Closed-walk bounds for the Kitaev model on the Kekulé honeycomb lattice, K = (1, 3)

Spins 1/2, with their three Pauli matrices Γ, sit on the infinite Kekulé honeycomb lattice. Its 2D cell has six sites (A1 to A6), and A6(0,−1) is A6 shifted by (0,−1) cells. Each cell's nine bonds form two symmetry classes:
class 1, K₁ = 1: A1–A2, A1–A4, A2–A3, A3–A6, A4–A5, A5–A6 (making hexagons)
class 2, K₂ = 3: A1–A6(0,−1), A2–A5(1,−1), A3–A4(1,0) (making dimers)
A site uses a different Γ for each of its bonds in H = Σ K ΓᵢΓⱼ. Bound the ground-state energy per site, e, without assuming a flux sector.

Bounds are rounded outwards (lower ones down, upper ones up). Gaps come from the printed bounds.

Kitaev's mapping turns H into free Majorana fermions with conserved bond signs uᵢⱼ = −uⱼᵢ = ±1. For the best signs, e = −⟨|ε|⟩/2, averaged over the eigenvalues ε of Mᵢⱼ = iKuᵢⱼ. Row sums show |ε| ≤ 5. The moments μₙ = ⟨εⁿ⟩ count closed walks, and odd loops cancel against their reverses. Let w₁, w₂, w₃, w₄ be the mean product of iu around these loops, from −1 (π flux) to 1:
w₁: A1–A4–A3(−1,0)–A2(−1,0)–A5(0,−1)–A6(0,−1), two hexagons a cell
w₂: A1–A2–A3–A6–A5–A4, one hexagon a cell
w₃: A1–A2–A5(1,−1)–A4(1,−1)–A3(0,−1)–A6(0,−1)–A5(0,−1)–A2(−1,0)–A3(−1,0)–A4, three decagons a cell
w₄: A1–A2–A3–A6–A5–A4–A3(−1,0)–A2(−1,0)–A5(0,−1)–A6(0,−1), six decagons a cell
With ΣK² = 11 at A1,
  μ₂ = 11
  μ₄ = 159
  μ₆ = 2639 + 108w₁ + 2w₂
  μ₈ = 47167 + 5184w₁ + 160w₂
  μ₁₀ = 881631 + 170640w₁ + 7560w₂ + 810w₃ + 540w₄

Cauchy–Schwarz gives e ≥ −√μ₂/2 ≥ −1.6584. An even polynomial that touches t = |ε| from above at 3 and 4 uses more:
  8784 + 2245t² − 62t⁴ + t⁶ − 8232t = (t − 3)²(t − 4)²(61 + 14t + t²) ≥ 0.
Averaging gives 8232⟨|ε|⟩ ≤ 26260 + 108w₁ + 2w₂, which is at most 26370, at w₁ = 1 and w₂ = 1. So e ≥ −4395/2744 > −1.6017.

For a trial sector, take u = 1 along each bond as listed. Then w₁ = 1, w₂ = 1, w₃ = 1 and w₄ = 1, and this sector has μ₄ = 159 and μ₆ = 2749. Hölder's inequality gives e ≤ −√(μ₂³/μ₄)/2 ≤ −1.4466, and polynomials under |ε| of degree 8, 12, 16, 20 and 60 give −1.5763, −1.5931, −1.5954, −1.5958 and −1.5958. An uncertified band sum is −1.5959.

Any even polynomial above |ε| on [0, 5] bounds e from below once every loop is given its worst flux. A linear program picks one of each degree, and Sturm's theorem checks it. The last two columns describe the uncertified optimum, and like the gap they use the loop relations.
degree | loop types | e ≥ | with loop relations | relative gap to −1.5958 | touches at t | w₁, w₂, w₃, w₄
2 | 0 | −1.6584 | −1.6584 | 3.9% | 3.3 | –
4 | 0 | −1.6116 | −1.6116 | 0.99% | 2.9, 5.0 | –
6 | 2 | −1.5990 | −1.5990 | 0.20% | 2.6, 4.4 | 1, 1
8 | 2 | −1.5970 | −1.5970 | 0.075% | 2.5, 4.1, 5.0 | 1, −1
10 | 4 | −1.5963 | −1.5962 | 0.025% | 2.4, 3.7, 4.7 | 1, 1, 1, 1
12 | 5 | −1.5961 | −1.5960 | 0.013% | 2.3, 3.4, 4.5, 5.0 | 1, 1, 1, 1
14 | 14 | −1.5960 | −1.5960 | 0.013% | 2.3, 3.1, 4.2, 4.8 | 1, 1, 1, 1
16 | 21 | −1.5960 | −1.5959 | 0.0063% | 2.3, 3.0, 4.0, 4.7, 5.0 | 1, 1, 1, 1
18 | 57 | −1.5960 | −1.5959 | 0.0063% | 2.2, 2.8, 3.7, 3.8, 4.4, 4.5, 4.9 | 1, 1, 1, 1
20 | 107 | −1.5960 | −1.5959 | 0.0063% | 2.2, 2.7, 3.5, 4.2, 4.3, 4.8, 5.0 | 1, 1, 1, 1
The 7919 loop relations at degree 20 are among the linear inequalities that follow when two loops' signs fix that of a third.

The best lower bound is the table's entry for degree 16 with loop relations, from a separate polynomial that isn't printed. So −1.5959 ≤ e ≤ −1.5958. At degree 20 with the loop relations, w₁ ≤ 0.98 would force e ≥ −1.5957, so over 99% of those hexagons have zero flux; and w₃ ≤ 0.96 would force e ≥ −1.5957, so over 98% of those decagons have zero flux. Only w₁, w₂ and w₃ were tested in this way.